A rational local energy for a sum of exponentials

(a) A particle in three dimensions has H = −∇² + V with V = −8e^(−r) + 4e^(−2r) (ħ²/2m = 1). E₀ is its lowest energy. Bound E₀ by Barta's inequality, with a polynomial factor in the positive function, and by a trial state.
(b) As in (a), with V = −12e^(−r) + 4e^(−2r).

Bounds are rounded outwards (lower ones down, upper ones up). Gaps and percentages come from the rounded numbers as printed.

(a) The ground state has no node, so work among s states. On u = rψ, with u(0) = 0, H acts as −u″ + Vu. Put z = 1 − e^(−r) ∈ (0, 1), so that z′ = 1 − z and V = 4z² − 4.

If u > 0 and U = Hu/u, the energy of any gu is ∫u²(g′² + Ug²), so E₀ ≥ inf U.

Take u = φ = z e^(−r/2). Then
  u′/φ = 1/z − 3/2
  u″/φ = 9/4 − 2/z
  U = 2/z − 25/4 + 4z²
  z(U + 3/2) = 2 − 19z/4 + 4z³ = (z − 5/8)²(39/8 + 4z) + (1/8)(z − 7/8)² ≥ 0
so E₀ ≥ −3/2 = −1.5.

Take u = (1 + z)φ with φ = z e^(−2r/3). Then
  u′/φ = 1/z + 1/3 − 8z/3
  u″/φ = −1/(3z) − 53/9 + 64z/9
  U = (1/(3z) + 17/9 − 100z/9 + 4z² + 4z³)/(1 + z)
  z(1 + z)(U + 34/27) = 1/3 + 85z/27 − 266z²/27 + 4z³ + 4z⁴ = (z − 2/3)²(3/4 + 28z/3 + 4z²) + 7z²/108 ≥ 0
so E₀ ≥ −34/27 > −1.260.

Take u = (1 + 5z/6 + 23z²/12)φ with φ = z e^(−11r/12). Then
  u′/φ = 1/z − 1/4 + 239z/72 − 1081z²/144
  u″/φ = −7/(6z) + 1025/144 − 27823z/864 + 50807z²/1728
  U = (7/(6z) − 1601/144 + 24943z/864 − 57143z²/1728 + 10z³/3 + 23z⁴/3)/(1 + 5z/6 + 23z²/12)
  z(12 + 10z + 23z²)(U + 1) = 14 − 1457z/12 + 25663z²/72 − 53831z³/144 + 40z⁴ + 92z⁵ = (z − 3/10)²[(z − 4/5)²(1132/5 + 92z) + 16(z − 2/3)² + (1309/3600 − 211z/720)] + (1/2)(z − 3/4)² + 1077/200000 + 109z/24000 ≥ 0
so E₀ ≥ −1.

Upper bound. The mean energy of any trial state is at least E₀. The state u = z e^(−ar) has ⟨zⁿ⁺¹⟩/⟨zⁿ⟩ = (n + 3)/(2a + n + 3), and kinetic energy a(a + 1). So ⟨H⟩ = a(a + 1) − 4 + 24/((a + 2)(2a + 3)), which has a minimum near a = 0.533, and a = 1/2 gives E₀ ≤ 3/4 − 4 + 12/5 = −17/20 = −0.85.

A more flexible state does better. Take u = (1 + 9z/4)φ with φ = z e^(−3r/4), so that u′/φ = 1/z + 11/4 − 99z/16. Averaging over the normalized φ², ⟨zⁿ⁺¹⟩/⟨zⁿ⟩ = 2(n + 3)/(2n + 9), so ⟨1/z²⟩ = 35/8, ⟨1/z⟩ = 7/4, ⟨z⟩ = 2/3, ⟨z²⟩ = 16/33, ⟨z³⟩ = 160/429 and ⟨z⁴⟩ = 128/429. Then
  norm = ⟨1 + 9z/2 + 81z²/16⟩ = 1 + 3 + 27/11 = 71/11
  kinetic = ⟨1/z² + 11/(2z) − 77/16 − 1089z/32 + 9801z²/256⟩ = 35/8 + 77/8 − 77/16 − 363/16 + 297/16 = 81/16
  potential = ⟨−4 − 18z − 65z²/4 + 18z³ + 81z⁴/4⟩ = −4 − 12 − 260/33 + 960/143 + 864/143 = −4772/429
and E₀ ≤ (81/16 − 4772/429)/(71/11) < −0.939.

So −1.000 ≤ E₀ ≤ −0.939, a gap of 6.4% of the binding energy. Numerically (uncertified) E₀ ≈ −0.9479. On the same scale the lower bounds −1.500, −1.260 and −1.000 miss it by 58%, 33% and 5.5%, and the upper bounds −0.850 and −0.939 by 10% and 0.94%.

(b) Put z = 1 − e^(−r) ∈ (0, 1), so that z′ = 1 − z and V = −8 + 4z + 4z².

Take u = φ = z e^(−r). Then
  u′/φ = 1/z − 2
  u″/φ = 4 − 3/z
  U = 3/z − 12 + 4z + 4z²
  z(U + 19/6) = 3 − 53z/6 + 4z² + 4z³ = (z − 7/12)²(95/12 + 4z) + (3/4)(z − 23/36)² ≥ 0
so E₀ ≥ −19/6 > −3.167.

Take u = (1 + 3z/2)φ with φ = z e^(−r). Then
  u′/φ = 1/z + 1 − 9z/2
  u″/φ = 27z/2 − 11
  U = (3 − 43z/2 + 10z² + 6z³)/(1 + 3z/2)
  (2 + 3z)(U + 8/3) = 34/3 − 35z + 20z² + 12z³ = (z − 1/2)²(5 + 12z) + 27(z − 11/18)² ≥ 0
so E₀ ≥ −8/3 > −2.667.

Take u = (1 + 4z/3 + 7z²/3)φ with φ = z e^(−4r/3). Then
  u′/φ = 1/z + 1/3 + 23z/9 − 91z²/9
  u″/φ = −1/z + 13/3 − 1049z/27 + 1183z²/27
  U = (1/z − 37/3 + 869z/27 − 1435z²/27 + 44z³/3 + 28z⁴/3)/(1 + 4z/3 + 7z²/3)
  z(3 + 4z + 7z²)(U + 7/3) = 3 − 30z + 953z²/9 − 1288z³/9 + 44z⁴ + 28z⁵ = (z − 2/3)²[28z(z − 1/3)² + 100(z − 113/450)² + 2543/6075] + (49/243)(z − 5/21)² ≥ 0
so E₀ ≥ −7/3 > −2.334.

Upper bound. The state u = z e^(−ar) has ⟨zⁿ⁺¹⟩/⟨zⁿ⟩ = (n + 3)/(2a + n + 3), and kinetic energy a(a + 1). So ⟨H⟩ = a(a + 1) − 8 + 12/(2a + 3) + 24/((a + 2)(2a + 3)), which has a minimum near a = 0.802, and a = 2/3 gives E₀ ≤ 10/9 − 8 + 36/13 + 27/13 = −239/117 < −2.042.

A more flexible state does better. Take u = (1 + 3z)φ with φ = z e^(−5r/4), so that u′/φ = 1/z + 15/4 − 39z/4. Averaging over the normalized φ², ⟨zⁿ⁺¹⟩/⟨zⁿ⟩ = 2(n + 3)/(2n + 11), so ⟨1/z²⟩ = 63/8, ⟨1/z⟩ = 9/4, ⟨z⟩ = 6/11, ⟨z²⟩ = 48/143, ⟨z³⟩ = 32/143 and ⟨z⁴⟩ = 384/2431. Then
  norm = ⟨1 + 6z + 9z²⟩ = 1 + 36/11 + 432/143 = 1043/143
  kinetic = ⟨1/z² + 15/(2z) − 87/16 − 585z/8 + 1521z²/16⟩ = 63/8 + 135/8 − 87/16 − 1755/44 + 351/11 = 1995/176
  potential = ⟨−8 − 44z − 44z² + 60z³ + 36z⁴⟩ = −8 − 24 − 192/13 + 1920/143 + 13824/2431 = −6112/221
and E₀ ≤ (1995/176 − 6112/221)/(1043/143) < −2.237.

So −2.334 ≤ E₀ ≤ −2.237, a gap of 4.3% of the binding energy. Numerically (uncertified) E₀ ≈ −2.2500. On the same scale the lower bounds −3.167, −2.667 and −2.334 miss it by 41%, 19% and 3.7%, and the upper bounds −2.042 and −2.237 by 9.2% and 0.58%.